A strict-correlation bound on the ground state of five electrons hopping on 7 sites of a triangular lattice

A finite lattice model has five spin-½ electrons, at most two per site. Along two unit vectors at 60°, the sites are A (0,0), B (1,0), C (2,0), D (0,1), E (1,1), F (2,1), G (1,2):

  A B C
   D E F
      G

The Coulomb pair energy 60/r is rounded to w = 60, 35, 30, 23 at squared distances r² = 1, 3, 4, 7. A pair on one site has w = 120. A trap 12r² around E gives the rounded site energies v = A 36, B 12, C 12, D 12, E 0, F 12, G 12. With n_i counting the particles on site i, the Hamiltonian is Ĥ = T + Σ v_i n_i + W, where W is the total repulsion and T hops with amplitude −t = −20 along the bonds AB, AD, BC, BD, BE, CE, CF, DE, EF, EG, FG. E₀ is its lowest eigenvalue.

Bounds are rounded outwards (lower ones down, upper ones up). Gaps come from the printed numbers.

The pair energies are
    A   B   C   D   E   F   G
A 120  60  30  60  35  23  23
B     120  60  60  60  35  30
C         120  35  60  60  35
D             120  60  30  35
E                 120  60  60
F                     120  60
G                         120

Upper bounds. Without hopping, the best configuration (list of occupied sites) is ACDFG, with repulsion 30 + 60 + 23 + 23 + 35 + 60 + 35 + 30 + 35 + 60 = 391 and site energy 84, so E₀ ≤ 475. A trial vector from diagonalizing 735 states of least |S_z| gives E₀ ≤ 344.46, with ⟨n⟩ = A 0.81, B 0.49, C 0.84, D 0.73, E 0.40, F 0.71, G 1.01 (rounding makes them total 4.99). Gaps are relative to the 130.54 that hopping gains.

Lower bounds. For any potential u, Ĥ = (T + Σ (v_i + u_i) n_i) + (W − Σ u_i n_i). The first part describes free fermions, and is at least the sum of its lowest filled levels, which are rounded down here. The second is classical, and is at least its minimum over the 266 configurations.
1. Take u = 0. The filled levels sum to −2·58.79 − 2·15.81 + 8.52 = −140.68. The classical minimum is 391, at ACDFG. So E₀ ≥ 250.32 (gap 72%).
2. Take u = −v, which leaves bare hopping. The filled levels sum to −2·67.89 − 2·31.86 − 4.03 = −203.53. The classical minimum is 391 + 84 = 475, at ACDFG. So E₀ ≥ 271.47 (gap 56%).
3. Take the mean field of the trial occupations, Σ_{j≠i} w_ij ⟨n_j⟩ + 60⟨n_i⟩, rounded and shifted: u = (0, 50, 31, 31, 78, 34, 14). The filled levels sum to −2·15.61 + 2·8.62 + 32.50 = 18.52. The classical minimum is 446 − 176 = 270, at ABEFG. So E₀ ≥ 288.52 (gap 43%).
4. Maximize over u, which is Kohn–Sham theory with the strictly correlated functional, and round: u = (0, 49, 30, 29, 65, 23, 21). The filled levels sum to −2·19.57 + 2·7.69 + 34.80 = 11.04. The classical minimum is 453 − 165 = 288, at ABCEG (tied with ABEFG, ACDEG, ACDFG and BCDFG). So E₀ ≥ 299.04 (gap 35%).

Before u is rounded, mixtures of the free ground states and of the classical minima share one density, A 0.79, B 0.48, C 0.79, D 0.72, E 0.42, F 0.79, G 1.00 (uncertified; rounding makes them total 4.99). The determinant of the filled levels is itself a trial state, with energy at most 361.0. The gap of 45.42 has two sources: the trial vector lies 12.78 above step 4's sum of levels and 32.64 above its classical minimum. Eight of the vector's likeliest configurations are
configuration | repulsion W | Σu | W − Σu above its minimum | probability
ACDFG | 391 | 103 | 0 | 0.143
ABCFG | 416 | 123 | 5 | 0.071
BCDFG | 440 | 152 | 0 | 0.066
ACDEG | 433 | 145 | 0 | 0.066
ADEFG | 446 | 138 | 20 | 0.032
ACDGG | 431 | 101 | 42 | 0.030
ABCEG | 453 | 165 | 0 | 0.030
CDDFG | 475 | 132 | 55 | 0.027

Changing the hopping, with u optimized anew and each gap relative to that hopping's gain:
t | E₀ ≥, with u = 0 | E₀ ≥, best u | E₀ ≤ | gap
1 | 422.3 | 469.637 | 474.585 | 1192%
3 | 410.3 | 456.15 | 470.96 | 367%
10 | 348.4 | 395.84 | 431.09 | 80%
20 | 250.3 | 299.04 | 344.46 | 35%
30 | 150.1 | 199.42 | 249.42 | 22%
100 | −559.7 | −507.74 | −450.78 | 6.2%